A Delsarte–Yudin test of an eigenspace embedding of the affine polar graph VO⁻(6, 2) as a ground state of 1/r⁶ on S³⁵

N = 64 classical particles lie on the unit sphere in ℝ³⁶, and r is the chord between two. The energy E sums 1/r⁶ over all 2016 pairs, and E₀ is its minimum. The candidate is the vertices of the affine polar graph VO⁻(6, 2), which is distance-regular with intersection array {27, 16; 1, 12}, projected on the eigenspace 3 of its adjacency matrix and normalized.

Bounds are rounded outwards (lower ones down, upper ones up). Unlike other decimals, differences from a bound (also as percentages) use its printed value.

A vertex has 27, 36 others at graph distances 1, 2. The eigenvalue equation for the inner products t_i at distance i reads 27t₁ = 3, 1 + 10t₁ + 16t₂ = 3t₁, so they are 1/9, −1/9. Their squares sum to 16/9 over all vertices, which confirms the dimension 64/(16/9) = 36.

With t = x·y = 1 − r²/2, a pair has f(t) = 1/(2 − 2t)³. The zonal polynomials of S³⁵ are P₁ = t, P₂ = (36t² − 1)/35, P₃ = (38t³ − 3t)/35, … Decimals are calculated from unrounded values, and then rounded.
t | partners n | f | P₂ | P₃
−1/9 | 36 | 729/8000 | −1/63 | 41/5103
1/9 | 27 | 729/4096 | −1/63 | −41/5103
So E/N = ½ Σ n f = 4139991/1024000. The candidate's structure factors S_k = 1 + Σ n P_k are S₁ = 0, S₂ = 0, S₃ = 608/567, so it's a 2-design. Any configuration's S_k are sums of squares, and for h = Σ c_k P_k,
2E/N = 64c₀ − h(1) + Σ n (f − h) + Σ_(k≥1) c_k S_k.
A bound needs h ≤ f and c₁, c₂, … ≥ 0.

Interpolating f at its own −1/9, −1/9, 1/9, 1/9 gives Newton coefficients 729/8000, 19683/80000, 0.65161, 1.3169, and h = 0.14687 + 0.47855 P₁ + 0.77577 P₂ + 1.213 P₃. It proves E₀/N ≥ 3.392, and misses the candidate by (c₃S₃)/2 ≈ 0.65.

In an ideal 2-design, the 63 partners would have Σt = −1, Σt² = 7/9. Radau quadrature puts them at −1 and the root of 279t + 1, that is at −1, −0.0036, with weights 0.78, 62.22. Let h touch f nearby. The divided differences of f at −1, 0, 0 are
order 0: 1/64, 1/8, 1/8
order 1: 7/64, 3/8
order 2: 17/64
Newton's products expand as
t + 1 = 1 + P₁
(t + 1)t = 1/36 + P₁ + (35/36) P₂
So h = 305/2304 + (3/8) P₁ + (595/2304) P₂. The slack f − h = (1/64)(t + 1)t²(31 − 44t + 17t²)/(1 − t)³ is nonnegative on [−1, 1). Hence E₀/N ≥ (64c₀ − h(1))/2 = (64 × 305/2304 − 49/64)/2, and
3.853 ≤ E₀/N ≤ 4.043.

These bounds differ by 0.190, which is 26% of the 0.722 saved over random positions. Of the slack, 42.8% comes from t = −1/9 and 57.2% from t = 1/9. The candidate is not a ground state: numerical descent reaches a verified E/N ≤ 3.867, which is below the candidate's E/N by 0.176, or 93% of the gap. So 3.853 ≤ E₀/N ≤ 3.867.

Lower degrees give 3.75 (degree 1, contacts at −0.016).